How much charge puts PH¹⁵⁺'s 1sσ level at −128?

An electron in ℝ³ has H = −½Δ − λ(15/r_A + 1/r_B) in atomic units, with A and B fixed 0.25 apart. 1sσ is the lowest level with axial angular momentum 0. We enclose the coupling λ at which its energy is −128.

Bounds are rounded outwards (lower ones down, upper ones up), and the denominator ⟨P·WP⟩ is rounded down. Gaps come from the printed bounds.

Put ξ = (r_A+r_B)/0.25, η = (r_B−r_A)/0.25 and ψ = e^(−2ξ)P(ξ,η). Times 2r_Ar_B, the equation becomes LP = λWP, with W = 4ξ + 3.5η ≥ 0.5 and
LP = −(ξ²−1)(P_ξξ − 4P_ξ) − 2ξ(P_ξ − 2P) − (1−η²)(P_ηη − 4P) + 2ηP_η.
L is symmetric for the weight e^(−4ξ), under which ξ and η are independent, with ⟨ξ⟩ = 5/4, ⟨ξ²⟩ = 13/8, ⟨η²⟩ = 1/3, ⟨η⁴⟩ = 1/5, ⟨η⁶⟩ = 1/7, ⟨η⁸⟩ = 1/9, ⟨η¹⁰⟩ = 1/11 and ⟨η¹²⟩ = 1/13.

λ is the lowest eigenvalue of this problem, and Temple's bound needs a floor ρ under the second. The values of 1/λ are the eigenvalues of the attraction relative to −½Δ + 128. For one charge Z they are (1/16)Z times 1 (once), 1/2, 1/3, …, from hydrogen's levels at m = 0. By Weyl's inequality, the sum's second is at most A's second plus B's first. So 1/λ₂ ≤ (15/16)(1/2) + (1/16)(1), and ρ = 32/17 will do. Adding the two top ones already gives λ ≥ 1.

L acts as
L(1) = 4 + 4ξ − 4η²,
L(η) = 6η + 4ξη − 4η³,
L(η²) = −2 + 10η² + 4ξη² − 4η⁴,
L(η³) = −6η + 16η³ + 4ξη³ − 4η⁵,
L(η⁴) = −12η² + 24η⁴ + 4ξη⁴ − 4η⁶,
so P = 2 + 4η + 4η² + 3η³ + η⁴ has LP = 8ξ + 6η + 16ξη + 20η² + 16ξη² + 32η³ + 12ξη³ + 8η⁴ + 4ξη⁴ − 12η⁵ − 4η⁶ and WP = 8ξ + 7η + 16ξη + 14η² + 16ξη² + 14η³ + 12ξη³ + 10.5η⁴ + 4ξη⁴ + 3.5η⁵.
Then ⟨P·LP⟩/⟨P·WP⟩ ≈ 207.655/197.831, the mean, is between 1.0496 and 1.0497, so λ ≤ 1.0497. The residual f = LP − 1.05WP is
−0.4ξ − 1.35η − 0.8ξη + 5.3η² − 0.8ξη² + 17.3η³ − 0.6ξη³ − 3.025η⁴ − 0.2ξη⁴ − 15.675η⁵ − 4η⁶.
Averaged over η, f² is about 2.916 − 2.573ξ + 1.040ξ², and its exact coefficients give ⟨f²⟩ ≤ 1.39. The variance is at most ⟨f²/W⟩/⟨P·WP⟩, and W ≥ 0.5 puts that under 1.39/(0.5×197.831) ≤ 0.0141. Temple's bound, mean − variance/(ρ − mean), is λ ≥ 1.0496 − 0.0141/(32/17 − 1.0497) ≥ 1.032.

Goerisch's device recovers what W ≥ 0.5 wastes: for any polynomial w, ⟨f²/W⟩ ≤ 2⟨fw⟩ − ⟨Ww²⟩ + ⟨(f−Ww)²⟩/0.5. From 2.78 at w = 0, the best w of degrees (0,1) in ξ and η gives 2.63 (λ ≥ 1.0336), (1,2) gives 1.95 (λ ≥ 1.0377), (1,4) gives 0.632 (λ ≥ 1.0457), (2,6) gives 0.451 (λ ≥ 1.0468) and (4,8) gives 0.438 (λ ≥ 1.0469).

At w = 0, dropping any term but the 2 from 2 + 4η + 4η² + 3η³ + η⁴ leaves only λ ≤ 1.21 without 4η, only λ ≤ 1.17 without 4η², [0.31, 1.09] without 3η³ and [0.90, 1.06] without η⁴.

Lehmann's method maximizes Temple's bound over all P of given degrees in ξ and η, still with ρ = 32/17. The small w has the same degrees as P, and the large w, which the gap refers to, one more in ξ and two more in η. Each row raises whichever degree turns out to help more.
degrees | λ ≥ (small w) | λ ≥ (large w) | λ ≤ | gap/λ | time
(0,0) | none | none | 1.534 | – | 3 ms
(0,1) | 0.263 | 0.966 | 1.152 | 18% | 4 ms
(0,2) | 0.966 | 1.033 | 1.065 | 3.1% | 4 ms
(0,3) | 1.0344 | 1.0455 | 1.0505 | 0.48% | 8 ms
(0,4) | 1.04656 | 1.04852 | 1.04913 | 0.058% | 10 ms
(0,5) | 1.04820 | 1.04895 | 1.04906 | 0.010% | 20 ms
(1,5) | 1.048919 | 1.048991 | 1.049025 | 0.0032% | 50 ms
(1,6) | 1.0489930 | 1.0490174 | 1.0490218 | 0.00042% | 70 ms
(2,6) | 1.0490166 | 1.0490199 | 1.0490213 | 0.00013% | 0.2 s

By scaling, charges 15 and 1 at the distance 0.25λ have the energy (−128)/λ². By the virial theorem, distance times energy falls as they part, so PH¹⁵⁺ at 0.25 has 1sσ above (−128)/1.049019 ≥ −122.1.